A band-filling lower bound for the attractive Hubbard model on the triangular lattice at n = 1

Spin-½ electrons move on an infinite two-dimensional lattice. The bond vectors, in the lattice basis, are (1,0), (0,1), (1,1). Each site has six bonds.

  H = −Σ_bonds t T_ij + Σ_sites U d_i,

with T_ij = Σ_σ (c†_iσ c_jσ + h.c.), n_i = n_i↑ + n_i↓ and d_i = n_i↑ n_i↓. Here t = 1 and U = −6. There is n = 1 electron per site, and e is the ground-state energy per site. How well does Pauli's principle for the Hubbard operators bound e?

Bounds are rounded outwards (lower ones down, upper ones up). Gaps and percentages come from the printed numbers.

All sites are equivalent, so a ground state averaged over lattice symmetries and spin rotations has ⟨n_iσ⟩ = 1/2. Split c_σ into ξ_σ = c_σ(1 − n_−σ) and η_σ = c_σ n_−σ. Their mean anticommutators are 1/2 and 1/2, with no cross term. On a site Σ_σ η†η = 2d and ξ†η = 0, so for any μ and λ, H − μN is a quadratic form in (ξ, η). Each level ε of the hopping matrix gives it the block [[ε − μ, ε − λ], [ε − λ, ε − μ − 3]]. Since 0 ≤ A†A ≤ {A, A†} for any sum A of these operators, the matching block of occupations lies between 0 and diag(1/2, 1/2). Its least energy f is the sum of the negative eigenvalues of that diagonal matrix times the form's block. They solve E² − τE + D = 0, with τ the product's trace and D its determinant. With both spins,
  e ≥ μ + 2 avg f(ε),
where avg is the mean over the levels.

The band is ε = −2 cos k₁ − 2 cos k₂ − 2 cos(k₁ + k₂). Let w sum the products of t over the walks of j steps from the origin to each site. By j:
    1: 1 on (−1,−1), (−1,0), (0,−1), (0,1), (1,0), (1,1). Σw² = 6.
    2: 6 on (0,0); 2 on (−2,−1), (−1,−2), (−1,−1), (−1,0), (−1,1), (0,−1), (0,1), (1,−1), (1,0), (1,1), (1,2), (2,1); 1 on (−2,−2), (−2,0), (0,−2), (0,2), (2,0), (2,2). Σw² = 90.
    3: 15 on 6 sites; 12 on (0,0); 6 on 12 sites; 3 on 12 sites; 1 on 6 sites. Σw² = 2040.
    4: 90 on (0,0); 60 on 6 sites; 48 on 6 sites; 34 on 6 sites; 16 on 12 sites; 12 on 6 sites; 6 on 6 sites; 4 on 12 sites; 1 on 6 sites. Σw² = 54810.
    5: 360 on (0,0); 340 on 6 sites; 220 on 6 sites; 200 on 6 sites; 120 on 12 sites; 75 on 6 sites; 40 on 6 sites; 35 on 12 sites; 20 on 6 sites; 10 on 12 sites; 5 on 12 sites; 1 on 6 sites. Σw² = 1588356.
    6: 2040 on (0,0); 1680 on 6 sites; 1320 on 6 sites; 1095 on 6 sites; 690 on 12 sites; 530 on 6 sites; 330 on 6 sites; 270 on 12 sites; 156 on 6 sites; 90 on 12 sites; 66 on 12 sites; 30 on 6 sites; 20 on 6 sites; 15 on 12 sites; 6 on 12 sites; 1 on 6 sites. Σw² = 47977776.
The moment M_j = avg ε^j is (−1)^j w at the start, and M_2j = Σw². These and longer walks give M_1 = 0, M_2 = 6, M_3 = −12, M_4 = 90, M_5 = −360, M_6 = 2040, M_7 = −10080 and M_8 = 54810.

A site's |t| add up to 6, so x = ε/6 lies in [−1, 1], and any polynomial p(x) ≤ f there gives a bound. It suffices that p ≤ 0, p ≤ τ and p² − τp + D ≥ 0, which exact root isolation confirms. The mean of x^j is M_j/6^j.
  μ = −1.4, λ = 0: τ = ε − 0.1, D = −0.05ε − 0.56, p = −3.132x² + 3x − 0.965, and −1.4 + 2(−0.965 − 3.132 × 1/6) gives e ≥ −4.3740.
  μ = −1.2, λ = 0.7: τ = ε − 0.3, D = 0.2ε − 0.6625, p = −0.648x⁴ − 2.554x³ − 3.337x² + 4.112x − 1.041, and −1.2 + 2(−1.041 − 3.337 × 1/6 − 2.554 × (−1/18) − 0.648 × 5/72) gives e ≥ −4.2006.
  μ = −1, λ = 0.5: τ = ε − 0.5, D = −0.5625, p = −1.087x⁶ + 1.218x⁵ + 3.016x⁴ − 1.696x³ − 4.257x² + 3.781x − 1.076, and −1 + 2(−1.076 − 4.257 × 1/6 − 1.696 × (−1/18) + 3.016 × 5/72 + 1.218 × (−5/108) − 1.087 × 85/1944) gives e ≥ −4.1716.
For the last, with each entry rounded from its exact value:
ε | τ | D | roots | f | p
−6 | −6.500 | −0.563 | −6.585, 0.085 | −6.585 | −6.707
−4.5 | −5.000 | −0.563 | −5.110, 0.110 | −5.110 | −5.119
−3 | −3.500 | −0.563 | −3.654, 0.154 | −3.654 | −3.685
−1.5 | −2.000 | −0.563 | −2.250, 0.250 | −2.250 | −2.250
0 | −0.500 | −0.563 | −1.041, 0.541 | −1.041 | −1.076
1.5 | 1.000 | −0.563 | −0.401, 1.401 | −0.401 | −0.411
3 | 2.500 | −0.563 | −0.208, 2.708 | −0.208 | −0.252
4.5 | 4.000 | −0.563 | −0.136, 4.136 | −0.136 | −0.300
6 | 5.500 | −0.563 | −0.100, 5.600 | −0.100 | −0.101

Upper bounds come from trial states. Uncorrelated sites, filled at random so as to minimize just the on-site terms, have energy −3. A BCS state (on-site pair amplitudes up to 0.39) gives e ≤ −3.8336. Separate strips holding 5/6 of the bonds, in matrix-product states of bond dimension 120, give e ≤ −3.7614. A gap is the distance from a lower bound to −3.8336, relative to the energy −3 + 3.8336 = 0.8336 gained over the uncorrelated sites.

Higher degrees use longer walks:
highest degree allowed | μ | λ | lower bound | gap | seconds
2 | −1.4 | 0 | −4.3740 | 65% | 0.2
4 | −1.2 | 0.7 | −4.2006 | 44% | 0.2
6 | −1 | 0.5 | −4.1716 | 41% | 0.3
8 | −0.89 | 0.51 | −4.1411 | 37% | 0.3
12 | −1.25 | 0.51 | −4.1382 | 37% | 0.8
16 | −1.18 | 0.52 | −4.1371 | 36% | 0.8
24 | −1.1 | 0.52 | −4.1370 | 36% | 4

Bounding the two parts of H separately gives −1.9912 for the free band (at degree 24) and −3 for the on-site term, or −4.9912 together, a gap of 139%. The table's last row closes 74% of that. With λ = μ, so that no multiple of ξ†η = 0 is added to H − μ Σ c†c, degree 24 gives −4.5494 in place of −4.1370.

Anderson's bound instead spreads one cell of H − μN over equivalent terms of an operator h on the sites 00 01 10 11 12 21, numbered from 1, and takes its lowest level over all particle numbers. Sites are named by position, so 10 is the site at (1,0). The best weights, at μ = −2.05, round to
  h = −0.57(T_12 + T_13)/2 − 0.6 T_14 − 0.94(T_24 + T_34)/2 − 0.27(T_25 + T_36)/2 − 0.62(T_45 + T_46)/2 − 1.06 d_1 − 1.59(d_2 + d_3)/2 − 3.12 d_4 − 0.23(d_5 + d_6)/2 + 0.37 n_1 + 0.49(n_2 + n_3)/2 + 1.17 n_4 + 0.02(n_5 + n_6)/2.
With 0, 1, 2, … electrons the lowest levels are about 0.00, −0.69, −2.01, −2.09, −2.32, −2.33, −2.446, −2.397, −2.437, −2.18, −2.24, −1.93, −1.90. The proved minimum gives e ≥ −2.4457 − 2.05 = −4.4957. A separate certificate, not shown, has less rounded coefficients, and its own minimum over all particle numbers gives −4.4954.
Below, U varies, and new upper bounds are from mean-field states.
U | separate parts | degree 24 | cluster | upper bound
−1.5 | −2.7412 | −2.4260 | −3.0768 | −2.3514
−3 | −3.4912 | −2.9498 | −3.5089 | −2.7619
−6 | −4.9912 | −4.1370 | −4.4954 | −3.8336
−12 | −7.9912 | −6.7771 | −6.8903 | −6.4724
−24 | −13.9912 | −12.4583 | −12.4426 | −12.2461
The cluster beats the degree-24 bound at U = −24.

Result: −4.1370 ≤ e ≤ −3.8336, a gap of 36%. The lower bound comes from band filling at degree 24, by a separate certificate that is not shown.